BeB⁸⁺ at a bond length of 3, 5dπ state: a lower bound for an excited state, by cutting at its nodes

An electron moves around two fixed nuclei on the z axis: A, of charge 5, at z = −1.5, and B, of charge 4, at z = 1.5. The boron nucleus is A, not B. The electron's distances are a from A and b from B. In atomic units, without the constant Coulomb energy between A and B,
  H = −∇²/2 + V, with V = −5/a − 4/b.
Use the prolate spheroidal coordinates λ = (a + b)/3 and μ = (a − b)/3, and let p = λ² − μ², so that λ ≥ 1, −1 ≤ μ ≤ 1 and V = 2μ/(3p) − 6λ/p. The eigenfunctions with angular momentum 1 about the axis can be taken to be (x + iy) times a function of λ times a function of μ. E is the energy of the one with two nodes in λ and one node in μ, named here by its united-atom limit. Numerically, E ≈ −1.37992 (computed). The task is to prove E ≥ −1.385 without a basis set.

With the factor x + iy taken out, 4.5p(H + 1.385) acts as the sum of
  L = −(λ² − 1)∂²/∂λ² − 4λ∂/∂λ + 6.2325λ² − 27λ and
  M = −(1 − μ²)∂²/∂μ² + 4μ∂/∂μ + 3μ − 6.2325μ².
Let F be L's eigenvalue with two nodes, and G be M's with one node. If −1.385 is replaced by a higher energy, F + G falls, because p > 0, and it vanishes at E. So the claim is that F + G ≥ 0. Numerically F ≈ −1.507 and G ≈ 1.628, so the two lower bounds can afford to lose 0.121 between them.

To bound an eigenvalue with n nodes, cut the range at any n points. Vanishing there is n conditions, so by the min–max principle the eigenvalue is at least the lowest of the pieces' own lowest eigenvalues, for functions that vanish at the cuts. Nothing is lost if the cuts are at the true nodes. By Barta's inequality, a piece's lowest eigenvalue is at least the infimum of w = Lφ/φ, or Mφ/φ, for any smooth φ that is positive inside it. Take φ to be exp(−S) times a factor that vanishes at the cuts, with separate coefficients in S on each piece. Each round works on one variable, and first tries moving its cuts, if any are free to move. If there are none, or that wins back too little of the loss, it adds a term instead. The terms to try are drawn at random from a short list, with some constants sized from the computed mean of λ on its outermost piece. They are judged by the total over the pieces, since moving the cuts can share out a gain. Optimized values are only computed. The losses come from the printed numbers, as does the final percentage, which is rounded up.

A hydrogen-like 5d orbital with this energy has its radial nodes at r ≈ 1.31 and 2.90. At that distance from the axis in the midplane, λ = √(1 + 4r²/9), so first cut at λ = 1.3 and 2.2. With only λ in S, some piece has no bound (computed), so include ln(λ) too.
On 1 ≤ λ ≤ 1.3, with φ = (1.3 − λ) exp(−αλ − β ln(λ)),
  w = −β(λ² − 1)/λ² + 4β + (4α − 27)λ + 6.2325λ² − 2β(λ² − 1)/(λ(1.3 − λ)) − 2α(λ² − 1)/(1.3 − λ) + 4λ/(1.3 − λ) − (β/λ + α)²(λ² − 1).
The best choice is α ≈ 4.93 and β ≈ −1.70, for which inf w ≈ 5.5.
On 1.3 ≤ λ ≤ 2.2, with φ = (2.2 − λ)(λ − 1.3) exp(−αλ − β ln(λ)),
  w = −β(λ² − 1)/λ² + 4β + (4α − 27)λ + 6.2325λ² + 2β(3.5 − 2λ)(λ² − 1)/(λ(2.2 − λ)(λ − 1.3)) − (2 + 14λ − 10λ²)/((2.2 − λ)(λ − 1.3)) + 2α(3.5 − 2λ)(λ² − 1)/((2.2 − λ)(λ − 1.3)) − (β/λ + α)²(λ² − 1).
The best choice is α ≈ 1.09 and β ≈ 2.04, for which inf w ≈ −3.9.
On λ ≥ 2.2, with φ = (λ − 2.2) exp(−αλ − β ln(λ)),
  w = −β(λ² − 1)/λ² + 4β + (4α − 27)λ + 6.2325λ² + 2β(λ² − 1)/(λ(λ − 2.2)) + 2α(λ² − 1)/(λ − 2.2) − 4λ/(λ − 2.2) − (β/λ + α)²(λ² − 1).
The best choice is α ≈ 2.496 and β ≈ −2.532, for which inf w ≈ −6.6.

First cut μ at the node of the united atom's spherical harmonic, μ = 0.
On −1 ≤ μ ≤ 0, with φ = −μ exp(−αμ),
  w = 2α(1 − μ²)/μ + 4 − α²(1 − μ²) + (3 − 4α)μ − 6.2325μ².
The best choice is α ≈ 0.000, for which inf w ≈ −5.2.
On 0 ≤ μ ≤ 1, with φ = μ exp(−αμ),
  w = 2α(1 − μ²)/μ + 4 − α²(1 − μ²) + (3 − 4α)μ − 6.2325μ².
The best choice is α ≈ 0.000, for which inf w ≈ 0.8.

Round 1. The bounds lose 5.1 on F and 6.8 on G, so work on G. The lowest piece is −1 ≤ μ ≤ 0. A piece's level rises as it shrinks, so adjust the cut numerically, towards equal bounds. Rounded, the new cut is at μ = −0.24, and inf w on the pieces is −1.9 and −2.0.

Round 2. The bounds lose 5.1 on F and 3.6 on G, so work on F. The lowest piece is λ ≥ 2.2. A piece's level rises as it shrinks, so adjust the cuts numerically, towards equal bounds. Rounded, the new cuts are at λ = 1.418 and 2.413, and inf w on the pieces is −1.91, −1.93 and −1.93.

Round 3. The bounds lose 0.42 on F and 3.6 on G, so work on G. An attempt to move the cut gains little. The piece whose bound is furthest below its own computed level is −0.24 ≤ μ ≤ 1, where the best S is about 0.51μ, for which w is 3.8, 3.9, 3.0, 1.0 and −0.9 at μ = −0.2, 0.1, 0.4, 0.7 and 0.9. Try another term in S:
  term | inf w on each piece
  ln(2 + μ) | 0.41, 1.83
  μ³ | 0.39, 1.19
  1/(2 − μ) | 0.60, 1.52
Keep ln(2 + μ), which has the highest total, so that S = αμ + β ln(2 + μ).

Round 4. The bounds lose 0.42 on F and 1.2 on G, so work on G. The lowest piece is −1 ≤ μ ≤ −0.24. A piece's level rises as it shrinks, so adjust the cut numerically, towards equal bounds. Rounded, the new cut is at μ = −0.331, and inf w on the pieces is 1.454 and 1.462.

Round 5. The bounds lose 0.42 on F and 0.17 on G, so work on F. An attempt to move the cuts gains little. The piece whose bound is furthest below its own computed level is λ ≥ 2.413, where the best S is about 2.4964λ − 2.88 ln(λ), for which w is 25.14, −0.73, −1.71, 2.64 and 11.99 at λ = 2.5, 2.9, 3.6, 5.5 and 9.2. Try another term in S:
  term | inf w on each piece
  ln(5 + λ) | −1.84, −1.90, −0.98
  1/(5 + λ) | −1.85, −1.90, −0.95
  ln(1 + λ) | −1.85, −1.90, −0.95
  1/λ | −1.85, −1.90, −0.93
Keep 1/λ, which has the highest total, so that S = αλ + β ln(λ) + γ/λ.

Round 6. The bounds lose 0.39 on F and 0.17 on G, so work on F. The lowest piece is 1.418 ≤ λ ≤ 2.413. A piece's level rises as it shrinks, so adjust the cuts numerically, towards equal bounds. Rounded, the new cuts are at λ = 1.4113 and 2.3897, and inf w on the pieces is −1.536, −1.536 and −1.537.

Round 7. The bounds lose 0.030 on F and 0.17 on G, so work on G. An attempt to move the cut gains little. The piece whose bound is furthest below its own computed level is −0.331 ≤ μ ≤ 1, where the best S is about −2.589μ + 6.5 ln(2 + μ), for which w is 30.36, 1.93, 1.47, 1.60 and 1.55 at μ = −0.3, 0, 0.3, 0.6 and 0.9. Try another term in S:
  term | inf w on each piece
  ln(1 + μ²) | 1.578, 1.590
  μ⁶ | 1.557, 1.547
  ln(2 − μ) | 1.587, 1.596
  1/(2 − μ) | 1.585, 1.586
Keep ln(2 − μ), which has the highest total, so that S = αμ + β ln(2 + μ) + γ ln(2 − μ).

The bounds are now about −1.537 and 1.587, whose sum is safely positive. So it is enough to prove F ≥ −1.56 and G ≥ 1.56. On each piece, try subsets of the terms, and keep the fewest that leave room for rounding. Round their coefficients one at a time, optimizing the rest again. With these rounded coefficients, each piece's inequality is one for a polynomial on an interval, and is proved by Bernstein subdivision:
  1 ≤ λ ≤ 1.4113: φ = (1.4113 − λ) exp(−S) with S = 5.28λ − 4.9 ln(λ) − 2/λ gives w ≥ −1.56
  1.4113 ≤ λ ≤ 2.3897: φ = (2.3897 − λ)(λ − 1.4113) exp(−S) with S = 2.46λ − 1.18 ln(λ) − 0.4/λ gives w ≥ −1.56
  λ ≥ 2.3897: φ = (λ − 2.3897) exp(−S) with S = 2.22λ + 6.6/λ gives w ≥ −1.56
  −1 ≤ μ ≤ −0.331: φ = (−0.331 − μ) exp(−S) with S = 2.875μ + 5 ln(2 − μ) gives w ≥ 1.56
  −0.331 ≤ μ ≤ 1: φ = (0.331 + μ) exp(−S) with S = −1.07μ + 4 ln(2 + μ) + 0.8 ln(2 − μ) gives w ≥ 1.56
Hence F + G ≥ 0, and E ≥ −1.385, which is within 0.37% of the computed E.